Casimir bounds for Mn₇ as a 7-site fragment of the square lattice

Sites 1, 4, 5, 6 are Mn²⁺ (s = 5/2); sites 2, 3, 7 are Mn³⁺ (s = 2). H = Σ J Sᵢ·Sⱼ over 8 bonds (model values, cm⁻¹):
J = 2 on 1–2, 2–4, 4–5, 4–7, 6–7
J = −2 on 1–3, 3–4, 3–6
Bound E₀, the lowest of its 162,000 energies, by splitting H into solvable pieces.

Bounds are rounded outwards (lower ones down, upper ones up). Gaps, the slack and its shares come from the printed numbers.

If H is a sum of pieces, E₀ is at least the sum of their lowest eigenvalues. S(A) sums the spins on the sites A, so S(A)² = Σ s(s+1) + 2Σ Sᵢ·Sⱼ. Two such spins of sizes a and b, coupled to c (written a ⊗ b → c), have S(A)·S(B) = [c(c+1) − a(a+1) − b(b+1)]/2. Images are under (1 6)(2 7).

Minimizing each bond, E₀ ≥ −4×2×2×(5/2 + 1) − 3×2×2×(5/2) − 2×(5/2)×(5/2 + 1) = −103.5. That would need S₄·S(2,5,7) = −2×7 − 8.75 = −22.75, below its minimum −18.75.

A star is a site with some of its neighbours. A linear program shares the couplings among stars:
  2 S₂·S(1,4) ≥ −2×2×(5 + 1) = −24; likewise S₇·S(4,6)
  −2 S₁·S₃ ≥ −2×(5/2)×2 = −10; likewise S₃·S₆
  −2 S₃·S₄ ≥ −2×2×(5/2) = −10
  2 S₄·S₅ ≥ −2×(5/2)×(5/2 + 1) = −17.5
So E₀ ≥ −2×24 − 2×10 − 10 − 17.5 = −95.5. Bicliques such as S(1,4)·S(2,3) gain nothing.

Any state's mean energy bounds E₀ from above. A collinear state with 2, 5, 7 down satisfies every bond and gives −12.5 − 7×10 = −82.5. In a coupled state Sᵢ acts as gᵢS(A) (projection theorem), with g = 1 at first. Joining A to B adds the energy K times the product S(A)·S(B), where K = Σ J gᵢgⱼ over the bonds between them:
  Align S(1,3,4,6) to 19/2: g = 4/19 for s = 2 and 5/19 for s = 5/2, inner bonds −3×2×5 = −30.
  Align S(2,5,7) to 13/2: g = 4/13 for s = 2 and 5/13 for s = 5/2.
  S(1,3,4,6) with S(2,5,7), 19/2 ⊗ 13/2 → 3: product (12 − 99.75 − 48.75)/2 = −68.25, K = 4×2×(5/19)×(4/13) + 2×(5/19)×(5/13) = 210/247, energy −2205/38.
So E₀ ≤ −30 − 2205/38 = −3345/38, with S = 3.

method | certified E₀ | relative gap to −90.144
8 bonds | ≥ −103.500 | 15%
+ 19 stars | ≥ −95.500 | 5.9%
+ 2 bicliques | ≥ −95.500 | 5.9%
+ mixtures of S(A)², S(B)², S(A)·S(B) (0.1 s) | ≥ −95.500 | 5.9%
SDP, ⟨O†O⟩ ≥ 0 for O linear in the spins (13 moments, <0.1 s) | ≥ −118.940 | 32%
SDP, O quadratic (140 moments, <0.1 s) | ≥ −90.248 | 0.12%
collinear | ≤ −82.500 | 8.5%
coupled | ≤ −88.026 | 2.3%
matrix-product state (80 multiplets kept, S = 3, 1 s) | ≤ −90.144 | 0

Uncertified ⟨Sᵢ·Sⱼ⟩, averaged over images, in the matrix-product state (coupled state in brackets): −6.07 (−5.53) on 1–2, 4.90 (5.00) on 1–3, −5.42 (−5.53) on 2–4, 4.89 (5.00) on 3–4, −7.39 (−6.91) on 4–5. The last split's slack, −90.144 + 95.5 = 5.356, divides among its pieces by how far their means in that state (from unrounded correlations) exceed their minima:
piece | mean | minimum | share with images
2 S₄·S₅ | −14.79 | −17.5 | 51%
2 S₂·S(1,4) | −22.99 | −24 | 38%
−2 S₁·S₃ | −9.79 | −10 | 8%
−2 S₃·S₄ | −9.79 | −10 | 4%
Rounding makes the shares total 101%.